An octomino in the magnetic field B = 2.5

· ■ ■ ■ ·
■ ■ ■ ■ ■

These unit squares have the origin at the picture's lower left corner. Bound the lowest eigenvalue λ₁ of the continuum (−i∇ − A)², with curl A = B and hard walls.

Bounds, including that on |A|, are rounded outwards (lower ones down, upper ones up). Percentages come from the printed bounds.

The flux is 2.5×8/2π = 3.18 quanta. Take A = B(−0.8y + 0.8, 0.2x − 0.5).

hull corner | A/B | squared
(0, 0) | (0.8, −0.5) | 0.89
(5, 0) | (0.8, 0.5) | 0.89
(5, 1) | (0, 0.5) | 0.25
(4, 2) | (−0.8, 0.3) | 0.73
(1, 2) | (−0.8, −0.3) | 0.73
(0, 1) | (0, −0.5) | 0.25

So |A| ≤ 0.944B, and by the triangle inequality no √λₙ moves faster than 0.944 per unit of B. If the bound so carried for level n exceeds Ritz value n − 1, Lehmann–Goerisch restores tight lower bounds below n. Each step thus spends at least one level. At B = 0, where Lehmann–Goerisch starts the chain from Liu's bound on a higher level, 3.4383 ≤ λ₁ ≤ 3.4385. Each row carries one bound to the next field, checks it against the Ritz value below it, and encloses λ₁ there.

at the old B | new B | carried bound | Ritz | λ₁
λ₁₈ ≥ 40.09 | 0.14 | (√40.09 − 0.13216)² ≥ 38.43 | λ₁₇ ≤ 37.49 | 3.440 to 3.441
λ₁₇ ≥ 37.14 | 0.42 | (√37.14 − 0.26432)² ≥ 33.98 | λ₁₆ ≤ 33.48 | 3.454 to 3.455
λ₁₅ ≥ 33.07 | 0.58 | (√33.07 − 0.15104)² ≥ 31.35 | λ₁₄ ≤ 30.92 | 3.469 to 3.470
λ₁₄ ≥ 30.66 | 0.9 | (√30.66 − 0.30208)² ≥ 27.40 | λ₁₃ ≤ 27.03 | 3.512 to 3.513
λ₁₃ ≥ 26.85 | 0.94 | (√26.85 − 0.03776)² ≥ 26.46 | λ₁₂ ≤ 26.23 | 3.519 to 3.520
λ₁₂ ≥ 26.00 | 1.08 | (√26.00 − 0.13216)² ≥ 24.66 | λ₁₁ ≤ 24.42 | 3.544 to 3.545
λ₁₁ ≥ 24.24 | 1.12 | (√24.24 − 0.03776)² ≥ 23.86 | λ₁₀ ≤ 23.59 | 3.552 to 3.553
λ₁₀ ≥ 23.42 | 1.36 | (√23.42 − 0.22656)² ≥ 21.27 | λ₉ ≤ 21.11 | 3.606 to 3.607
λ₉ ≥ 21.03 | 1.72 | (√21.03 − 0.33984)² ≥ 18.02 | λ₈ ≤ 17.91 | 3.706 to 3.707
λ₈ ≥ 17.86 | 1.92 | (√17.86 − 0.1888)² ≥ 16.29 | λ₇ ≤ 16.13 | 3.771 to 3.772
λ₇ ≥ 16.08 | 2.1 | (√16.08 − 0.16992)² ≥ 14.74 | λ₆ ≤ 14.68 | 3.835 to 3.836
λ₆ ≥ 14.58 | 2.38 | (√14.58 − 0.26432)² ≥ 12.63 | λ₅ ≤ 12.53 | 3.946 to 3.947
λ₅ ≥ 12.47 | 2.46 | (√12.47 − 0.07552)² ≥ 11.94 | λ₄ ≤ 11.87 | 3.979 to 3.981
λ₄ ≥ 11.75 | 2.5 | (√11.75 − 0.03776)² ≥ 11.49 | λ₃ ≤ 9.209 | 3.99719 to 3.99737

After 14 steps with 946 quintic functions (3.2 s), 3.99719 ≤ λ₁ ≤ 3.99737, a width of 0.032% of the magnetic shift, which is about 3.99737 − 3.4383 = 0.55907. Also 6.144 ≤ λ₂ ≤ 6.146 and 9.203 ≤ λ₃ ≤ 9.209. The Landau bound λ₁ ≥ B reaches 63% of λ₁, and the diamagnetic bound, which is the field-free 3.4383, reaches 86%. Uncertified, the field-free state has the position covariance C ≈ [0.346, 0; 0, 0.132], so its shift B² det C/tr C ≈ 0.597 in the best linear gauge is 1.07 times the true one.